The hyperfine ground state of a vacancy with 15 nuclei

A spin 1, S₁, has H = Σ A S₁·I (model values, MHz) with 3 × ¹⁴N (I = 1, A = 8), 3 × ¹¹B (I = 3/2, A = 6), 6 × ¹¹B (I = 3/2, A = 5) and 3 × ¹⁴N (I = 1, A = −60). Bound the lowest energy E₀.

Bounds are rounded outwards (lower ones down, upper ones up), term by term in the sums for δ. Errors come from the printed bounds.

E₀ is at least the sum of the minima of H's parts, and for spins a ≤ b a dot product lies between −a(b+1) and ab. Nucleus by nucleus, E₀ ≥ −3×8×1×(1 + 1) − 3×6×1×(3/2 + 1) − 6×5×1×(3/2 + 1) − 3×60×1×1 = −348.

Call the groups' total spins S₂ to S₅. A star of bonds has no sign problem, so by Perron–Frobenius the ground state has each at its largest size, K = 3×1 = 3 for S₂, 3×3/2 = 9/2 for S₃, 6×3/2 = 9 for S₄ and 3×1 = 3 for S₅. Lieb–Mattis gives its total spin, S = |3 + 9/2 + 9 − 3 − 1| = 25/2. The collinear state gives E₀ ≤ −1×(8×3 + 6×9/2 + 5×9 + 60×3) = −276, and group by group E₀ ≥ −8×1×(3 + 1) − 6×1×(9/2 + 1) − 5×1×(9 + 1) − 60×1×3 = −295.

Slice the couplings into nested layers, each with one coupling to a sum of spins S(…):
  2 S₁·S₂ ≥ −2×1×(3 + 1) = −8
  S₁·S(2,3) ≥ −1×1×(15/2 + 1) = −8.5
  5 S₁·S(2,3,4) ≥ −5×1×(33/2 + 1) = −87.5
  −60 S₁·S₅ ≥ −60×1×3 = −180
So E₀ ≥ −284.

The negative couplings give at least −180, and the positive ones can be treated better. Split S₁ into 2 spins 1/2, and minimize each alone. For spin 1/2 and A > 0 the ground state has every group up and the central spin down, mixed with single flip-flops. Its energy is −ΣAK/2 − δ, where the secular equation reads δ = Σ A²K/(2ΣAK + 2δ − A). Here 2ΣAK = 192 and A²K = 8²×3 = 192, 6²×9/2 = 162, 5²×9 = 225. The right side falls with δ, so upper and lower bounds alternate, starting from half the largest A:
  δ ≤ 4 gives δ ≥ 192/192 + 162/194 + 225/195 ≥ 1 + 0.835 + 1.153 = 2.988
  δ ≥ 2.988 gives δ ≤ 192/189.976 + 162/191.976 + 225/192.976 ≤ 1.011 + 0.844 + 1.166 = 3.021
  δ ≤ 3.021 gives δ ≥ 192/190.042 + 162/192.042 + 225/193.042 ≥ 1.0103 + 0.8435 + 1.1655 = 3.0193
  δ ≥ 3.0193 gives δ ≤ 192/190.0386 + 162/192.0386 + 225/193.0386 ≤ 1.0104 + 0.8436 + 1.1656 = 3.0196
So E₀ ≥ −180 − 2×(192/4 + 3.0196) = −282.0392.

From above, couple spins of sizes a and b to c (a ⊗ b → c), step by step. In a coupled state Sᵢ acts as gᵢS(X) (projection theorem), with g = 1 at first. Joining X to Y adds the energy G times the product S(X)·S(Y), where G = Σ A gᵢgⱼ over the bonds between them:
  Align S(1,5) to 4: g = 1/4 for spin 1 and 3/4 for spin 3, inner bonds −60×3 = −180.
  Align S(2,3,4) to 33/2: g = 2/11 for spin 3, 3/11 for spin 9/2 and 6/11 for spin 9.
  S(1,5) with S(2,3,4), 4 ⊗ 33/2 → 25/2: product (168.75 − 20 − 288.75)/2 = −70, G = 8×(2/11)×(1/4) + 6×(1/4)×(3/11) + 5×(1/4)×(6/11) = 16/11, energy −1120/11.
So E₀ ≤ −180 − 1120/11 = −3100/11, with S = 25/2.

Diagonalizing 359 states certifies −281.988 ≤ E₀ ≤ −281.987 MHz. Measured from the upper end, and relative to the 5.987 that it gains below the collinear state, the errors are 1103% for nuclei, 217% for groups, 34% for layers, 0.87% for δ and 2.8% for the coupled state. At total Sᶻ = 25/2, ⟨Sᶻ⟩ ≈ −0.924 for S₁, 2.913 for S₂, 4.414 for S₃, 8.869 for S₄ and −2.773 for S₅, which add up to it apart from rounding.